Bounds on the magnetization curve of the spin-3/2 Heisenberg antiferromagnet on the J₁–J₂ diamond lattice, J = (1, 3/4)

Spins 3/2 sit on the infinite J₁–J₂ diamond lattice. Its 3D cell has two sites (A1, A2), and A2(1,0,0) is A2 shifted by (1,0,0) cells. Each cell's 16 bonds form two symmetry classes:
class 1, J₁ = 1: A1–A2, A1–A2(1,0,0), A1–A2(0,1,0), A1–A2(0,0,−1) (first neighbours, making a connected net)
class 2, J₂ = 3/4: A1–A1(1,0,0), A1–A1(0,1,0), A1–A1(0,0,1), A1–A1(1,−1,0), A1–A1(1,0,1), A1–A1(0,1,1), A2–A2(1,0,0), A2–A2(0,1,0), A2–A2(0,0,1), A2–A2(1,−1,0), A2–A2(1,0,1), A2–A2(0,1,1) (second neighbours, making separate nets)
H = Σ J Sᵢ·Sⱼ − h Σ Sᶻᵢ counts each bond once, with ħ = 1. Bound the ground-state energy per site e at every h ≥ 0, and the field h* at which all spins become polarized.

Decimal bounds and ranges are rounded outwards (lower ends down, upper ends up), the cone's coefficient of sin²θ up and its highest h down. Gaps and the trial energy's size come from the rounded bounds.

Let c₁, c₂ be the mean of ⟨S·S⟩ over each class, and m that of ⟨Sᶻ⟩. Then e = 2c₁ + (9/2)c₂ − hm. A piece with total spin T has Tᶻ ≤ T, so any rising line under its levels, plotted against T, is an operator inequality in Tᶻ. Averaged over the piece's symmetry copies, it holds for these means in any state. S₁, S₂, … are a piece's spins as listed, and a sum of spins shares its letter with its quantum number.

The bond A1–A2 has levels −15/4, −11/4, −3/4, 9/4 at T = 0, 1, 2, 3, so c₁ ≥ max[−15/4, 2m − 15/4, 4m − 19/4, 6m − 27/4].
The bond A1–A1(1,0,0) likewise gives c₂ ≥ max[−15/4, 2m − 15/4, 4m − 19/4, 6m − 27/4].
(a) On the 5-site simplex {A1, A2, A1(−1,0,0), A1(0,−1,0), A1(0,0,1)}, T = S₁+…+S₅ gives (the sum of all pairs' products among S₁, S₂, S₃, S₄, S₅) = (1/2)T(T+1) − 75/8. Its lowest level for each T is −9, −15/2, −5, −3/2, 3, 17/2, 15, 45/2 at T = 1/2, 3/2, 5/2, 7/2, 9/2, 11/2, 13/2, 15/2, and Tᶻ averages to 5m. So
  4c₁ + 6c₂ ≥ max[−9, (15/2)m − 39/4, (25/2)m − 45/4, (35/2)m − 55/4, (45/2)m − 69/4, (55/2)m − 87/4, (65/2)m − 109/4, (75/2)m − 135/4].
(b) On the tetrahedron {A1, A1(1,0,0), A1(1,−1,0), A1(1,0,1)}, T = S₁+S₂+S₃+S₄ gives S₁·S₂ + S₁·S₃ + S₁·S₄ + S₂·S₃ + S₂·S₄ + S₃·S₄ = (1/2)T(T+1) − 15/2. Its lowest level for each T is −15/2, −13/2, −9/2, −3/2, 5/2, 15/2, 27/2 at T = 0, 1, 2, 3, 4, 5, 6, and Tᶻ averages to 4m. So
  6c₂ ≥ max[−15/2, 4m − 15/2, 8m − 17/2, 12m − 21/2, 16m − 27/2, 20m − 35/2, 24m − 45/2].

Minimizing e under these, with c₁ ≤ 9/4, c₂ ≤ 9/4 and |m| ≤ 3/2, gives a broken line:
h | optimal c₁, c₂ | optimal m | e ≥
0 to 1 | −3/8, −5/4 | 0 | −51/8
1 to 19/4 | −19/40, −71/60 | 1/10 | −251/40 − (1/10)h
19/4 to 23/4 | −11/32, −13/12 | 1/4 | −89/16 − (1/4)h
23/4 to 33/4 | −7/20, −61/60 | 3/10 | −211/40 − (3/10)h
33/4 to 47/4 | −1/8, −3/4 | 1/2 | −29/8 − (1/2)h
47/4 to 57/4 | 3/20, −7/20 | 7/10 | −51/40 − (7/10)h
57/4 to 61/4 | 9/32, −1/4 | 3/4 | −9/16 − (3/4)h
61/4 to 71/4 | 21/40, 3/20 | 9/10 | 69/40 − (9/10)h
71/4 to 75/4 | 13/16, 5/12 | 1 | 7/2 − h
75/4 to 85/4 | 1, 3/4 | 11/10 | 43/8 − (11/10)h
85/4 to 89/4 | 47/32, 5/4 | 5/4 | 137/16 − (5/4)h
89/4 to 99/4 | 63/40, 29/20 | 13/10 | 387/40 − (13/10)h
above 99/4 | 9/4, 9/4 | 3/2 | 117/8 − (3/2)h
As e is concave in h, and its slope is at least −3/2, only the corners need proof, each by a positive combination of the inequalities. For example:
  h = 0: e = (2c₁ + 3c₂) + (3/2)c₂ ≥ −9/2 − 15/8 = −51/8
  h = 57/4: e = (1/4)(8c₁ + 12c₂ − 45m) + (3/2)(c₂ − 2m) ≥ −69/8 − 21/8 = −45/4
  h = 99/4: e = (1/4)(8c₁ + 12c₂ − 75m) + (3/2)(c₂ − 4m) ≥ −135/8 − 45/8 = −45/2

Trial states give upper bounds. In the cone state the spins have azimuth 0° at A1, 150° at A2, advancing by 0°, 120° and 150° per cell along the axes, and one polar angle θ. So e ≤ −3.7463 sin²θ + (117/8) cos²θ − (3/2)h cos θ, which is least at cos θ ≈ 0.04082 h, up to 1.
State 1 has all spins up: c₁ = 9/4, c₂ = 9/4 and m = 3/2, so e ≤ 117/8 − (3/2)h.

The pieces are added one at a time below. Gaps are relative to 3.746, the size of the trial energy at h = 0. The last column is what the inequalities allow once e is at most the trial energy, before that is rounded.
h | e ≥ from bonds | with (a) | with (b) | e ≤ | gap | m over its saturated value
0 | −24.375 | −9.000 | −6.375 | −3.746 (cone) | 70% | ≤ 0.33
5 | −24.375 | −9.500 | −6.813 | −4.511 (cone) | 61% | ≤ 0.49
10 | −24.375 | −11.000 | −8.625 | −6.808 (cone) | 49% | 0.03 to 0.65
15 | −25.375 | −13.875 | −11.813 | −10.635 (cone) | 31% | 0.28 to 0.79
20 | −27.875 | −18.000 | −16.625 | −15.993 (cone) | 17% | 0.56 to 0.92

Above h = 99/4 the lower bound equals the polarized state's energy, so h* ≤ 99/4. The cone is lower than that state up to h = 24.495. So 24.495 ≤ h* ≤ 24.750.